Glauber dynamics of the Ising model with mixed couplings on the three-leg tube

Every site of the three-leg tube (each site has 2 leg bonds and 2 rung bonds) has a spin + or −. A configuration's weight has a factor 1/4 per leg bond with equal spins and 10/9 per rung bond with equal spins. At rate 1 each site is redrawn given the rest. Bound the generator's least nonzero decay rate Δ, for all large periodic systems whose length is a multiple of 6 cells.

All bounds and ranges are rounded outwards (lower limits down, upper ones up). The percentage width comes from the printed bounds.

Dobrushin's bound. A one-site difference between two coupled copies heals at rate 1. It spreads to a neighbour no faster than its influence, the total variation by which it changes that neighbour's law. So Δ ≥ 1 − Σ influence. Throughout, outside neighbours are treated as independent, even if shared or adjacent, which only adds cases. A site's law, as one neighbour (the partner) changes, with one row for each value of its odds:
other neighbours | odds +:− without the partner | P(+) if the partner is +, − | influence (decimals rounded up)
leg bond:
leg +, rung ++ | 25:81 | 25/349, 100/181 | 0.4809
leg +, rung +− | 1:4 | 1/17, 1/2 | 15/34
leg +, rung −− | 81:400 | 81/1681, 81/181 | 0.3994
leg −, rung ++ | 400:81 | 100/181, 1600/1681 | 0.3994
leg −, rung +− | 4:1 | 1/2, 16/17 | 15/34
leg −, rung −− | 81:25 | 81/181, 324/349 | 0.4809
rung bond:
leg ++, rung + | 5:72 | 25/349, 1/17 | 76/5933
leg ++, rung − | 9:160 | 1/17, 81/1681 | 304/28577
leg +−, rung + | 10:9 | 100/181, 1/2 | 19/362
leg +−, rung − | 9:10 | 1/2, 81/181 | 19/362
leg −−, rung + | 160:9 | 1600/1681, 16/17 | 304/28577
leg −−, rung − | 72:5 | 16/17, 324/349 | 76/5933
With the largest influences rounded up, 1 − (2·0.4809 + 2·19/362) is about −0.067, so it fails.

Pairs. Minus the generator is a sum H of projectors hₓ = 1 − (conditional average over site x), which commute unless adjacent, so H² ≥ H + Σ{h,h′} over bonds. Also {h,h′} ≥ −c(h + h′), with c the two sites' maximal correlation given the rest. The largest distinct values:
bond | their odds without each other | joint weights | c²
leg | 25:81, 25:81 | [[625,8100], [8100,6561]] | 0.2312
rung | 10:9, 10:9 | [[100,81], [81,81]] | 1539²/(181·162·181·162) = 361/131044
So the largest c on each bond equals the largest influence, and this gains nothing on Dobrushin.

The coefficient of h may depend on the other sites, which h leaves alone. An exact check shows {h,h′} + ah + a′h′ ≥ 0 with these a, listed by the site's odds without its partner, for partner +, −:
leg bond: 25:81 → 0.4787, 0.4846; 81:400 → 0.48, 0.3924; 400:81 → 0.3924, 0.48; 81:25 → 0.4846, 0.4787; 1:4 → 0.4715, 0.4377; 4:1 → 0.4377, 0.4715
rung bond: 5:72 → 0.0119, 0.0274; 9:160 → 0.0108, 0.0107; 10:9 → 0.0521, 0.053; 9:10 → 0.053, 0.0521; 160:9 → 0.0107, 0.0108; 72:5 → 0.0274, 0.0119
Over its bonds, a site's a add up, for example, to 2·0.4787 + 2·0.0119 = 0.9812 amid leg ++, rung ++; 2·0.4715 + 0.0274 + 0.0108 = 0.9812 amid leg ++, rung +−; 0.4846 + 0.3924 + 2·0.0521 = 0.9812 amid leg +−, rung ++; 0.4377 + 0.4377 + 0.053 + 0.053 = 0.9814 amid leg +−, rung +−; 0.3924 + 0.4846 + 2·0.0521 = 0.9812 amid leg +−, rung −−; 2·0.4715 + 0.0108 + 0.0274 = 0.9812 amid leg −−, rung +−; 2·0.4787 + 2·0.0119 = 0.9812 amid leg −−, rung −−. The largest possible sum is 0.9814, so Δ ≥ 0.0186.

Clusters. A semidefinite program shares the products in H² among the bonds and the connected sets of k sites, so that each set's Σb{h,h′} + Σah is ≥ 0 for every boundary. Then Δ ≥ 1 − Σa, summed over the sets that contain a site.
k | shapes | boundary cases | Δ ≥ (each a constant) | Δ ≥ (each a depends on the neighbours) | unknowns in the latter | seconds
2 | 2 | 42 | fails (≈ −0.067) | 0.0189 | 24 | 0.04
3 | 3 | 259 | fails (≈ −0.024) | 0.0372 | 100 | 0.6
4 | 7 | 1645 | 0.00666 | 0.0502 | 273 | 24
Without the positive products of non-neighbours, k = 4 gives 0.0463.

Upper bound. Δ ≤ ⟨H²⟩/⟨H⟩ for any test function. Take Σεₓuₓ, with u = 1, −1 on +, − and ε changing sign across leg bonds only. With dₓ = hₓuₓ, the ratio is 1 + 2Σ_bonds Re(ε*ε′)⟨dd′⟩/Σ_sites |ε|²⟨d²⟩. Each average lies between its extremes over all boundary conditions of a surrounding patch:
patch | ⟨d²⟩ | ⟨dd′⟩ leg | ⟨dd′⟩ rung | Δ ≤
8 sites (0.02 s) | 0.314 to 0.632 | 0.144 to 0.253 | −0.0213 to −0.0055 | 0.527
10 sites (0.02 s) | 0.351 to 0.569 | 0.148 to 0.247 | −0.0189 to −0.0062 | 0.458
14 sites (0.05 s) | 0.387 to 0.526 | 0.172 to 0.221 | −0.0148 to −0.0082 | 0.315
20 sites (0.7 s) | 0.426 to 0.489 | 0.187 to 0.211 | −0.0128 to −0.0098 | 0.196
Per cell, the last is 1 + (−6·0.187 − 6·0.0098)/(3·0.489). So 0.0502 ≤ Δ ≤ 0.196, a width of 74% of the upper bound.